Rotational levels of ⁸⁸Sr³⁵Cl up to J = 80

For the ²Σ⁺ state of ⁸⁸Sr³⁵Cl, with electron spin ignored, let ρ = r/(2.606 Å) > 0 be the scaled bond length and z = 1 − 1/ρ. At rotational quantum number J, in cm⁻¹,

H_J = 0.09922(−d²/dρ² + J(J + 1)/ρ²) + V, V = 212800z² − 263000z³ − 142000z⁴ + 132000z⁵ + 11000000z⁶.

The constant B = 0.09922 belongs to the reduced mass 25.017 u. V was fitted to CCSD(T)/def2-TZVPP energies from 2.35 to 2.96 Å (rms error 0.7 cm⁻¹ about its unrounded minimum) and made to keep a single well outside that range; the rounded numbers define H_J.

Bound the lowest eigenvalue E(J) for J ≤ 80, and the rotational constant B₀ = 0.09922⟨1/ρ²⟩ of the J = 0 state. All claims are about this model, not about experiment.

Bounds, including the coefficients of linear ones, the range of B₀'s percentage change and any figure marked "at least", are rounded outwards (lower ones down, upper ones up). Gaps and percentages come from the printed numbers.

By Sturm's theorem V ≥ 172940z² for all z < 1. The right side is Kratzer's potential, 172940/ρ² − 345880/ρ + 172940. Its 1/ρ² term joins the centrifugal one, leaving a Coulomb problem at any J. With g = 172940/0.09922 = 1742995.36 and n = ½ + √(g + (J + ½)²),

E(J) ≥ 172940·(1 − g/n²).

At J = 0, n = 1320.725592 and E ≥ 130.9; at J = 80, n = 1323.177441 and E ≥ 770.7. The curve 173000z² − 3, also under V and with its own g = 1743600.08, gives a lower bound β on the next level when n is raised by 1.

Trial functions ρ^p exp(−bρ) have rational moments. For J = 0 take p = 1461.9 and b = 1460, so that (2923.8 − k)⟨zᵏ⁺¹⟩ = (3.8 − 2k)⟨zᵏ⟩ + k⟨zᵏ⁻¹⟩ and ⟨z⟩ = 0.00130, ⟨z²⟩ = 0.000342938, ⟨z³⟩ = 8.662×10⁻⁷, ⟨z⁴⟩ = 3.52×10⁻⁷, ⟨z⁵⟩ = 6.81×10⁻¹⁰ and ⟨z⁶⟩ = 6.01×10⁻¹⁰. The kinetic energy is 0.09922·1460²/2922.8 = 72.3612 and ⟨V⟩ = 72.9772 − 0.2278 − 0.0499 + 0.0001 + 0.0066. The sum ε, rounded up below, is an upper bound, and with the variance σ² Temple's lower bound is ε − σ²/(β − ε).

J | Kratzer's bound | p | b | ε | σ² | β | Temple's bound
0 | 130.9 | 1461.9 | 1460 | 145.068 | 16.7 | 389.4 | 144.999
20 | 172.5 | 1462.2 | 1460 | 186.637 | 16.6 | 430.9 | 186.568
40 | 293.3 | 1463.05 | 1460 | 307.291 | 16.5 | 551.4 | 307.223
60 | 492.9 | 1459.4 | 1455 | 506.760 | 16.6 | 750.5 | 506.691
80 | 770.7 | 1456.34 | 1450 | 784.594 | 16.6 | 1027.7 | 784.524

At J = 80 the gap between the bounds, relative to the rotational energy 639.5, is 2.2% with Kratzer's curve (200 ms) and 0.011% with Temple's (70 ms, given β). Mixing in the powers ρ^(p−2) to ρ^(p+2) gives [784.573923, 784.573947], or 3.8×10⁻⁶% (4 ms, given β, p and b), and with ρ^(p−4) to ρ^(p+4) the gap is 1.6×10⁻⁷% (6 ms). Those nine functions give 145.048343 ≤ E(0) ≤ 145.048344, 186.617086 ≤ E(20) ≤ 186.617087, 307.271669 ≤ E(40) ≤ 307.271670, 506.740602 ≤ E(60) ≤ 506.740603 and 784.573943 ≤ E(80) ≤ 784.573944.

H_J is linear in λ = J(J + 1), so E is a minimum of linear functions and concave in λ. It lies above the chord from λ = 0 to 6480, and below the line given by the J = 0 trial function, whose ⟨1/ρ²⟩ is 2920²/(2923.8·2922.8). For all 81 values of J at once,

145.048 + 0.0986922λ ≤ E(J) ≤ 145.068 + 0.0989962λ.

At J = 40 (λ = 1640) this reads 306.903208 ≤ E ≤ 307.421768. The chord loses 0.37 there, against 14 for Kratzer's curve.

B₀ is the slope at λ = 0, so it lies between the slopes of the chords on either side. The operator is just as well defined for the unphysical λ = ±¼. Thirteen functions give E ≥ 145.0235949595 at λ = −¼, E ≤ 145.0483431266 at 0 and E ≥ 145.0730912878 at ¼, so 0.098992644 ≤ B₀ ≤ 0.098992669. Zero-point motion thus changes the rotational constant of ⁸⁸Sr³⁵Cl by −0.2292% to −0.2291%. Dunham's first-order estimate, with ω = 2√(0.09922·212800) and a₁ = −263000/212800 − 2, is B + 3B²(1 + a₁)/ω = 0.098992774, too high by at least 1.0×10⁻⁷.

Concavity also makes the rigid rotor E(0) + B₀λ an upper bound. Its certified excess, beside the usual centrifugal estimate (0.09922²/212800)λ², is:

J | excess | estimate
20 | [0.008166, 0.008179] | 0.00816066
40 | [0.124609, 0.124653] | 0.124427
60 | [0.620817, 0.620911] | 0.61971
80 | [1.94673, 1.94690] | 1.94257

At J = 80 the estimate is too low by at least 0.0041.

Gaps and ratios use the printed bounds unless stated. Intermediate decimals and uncertified values are each rounded from full precision.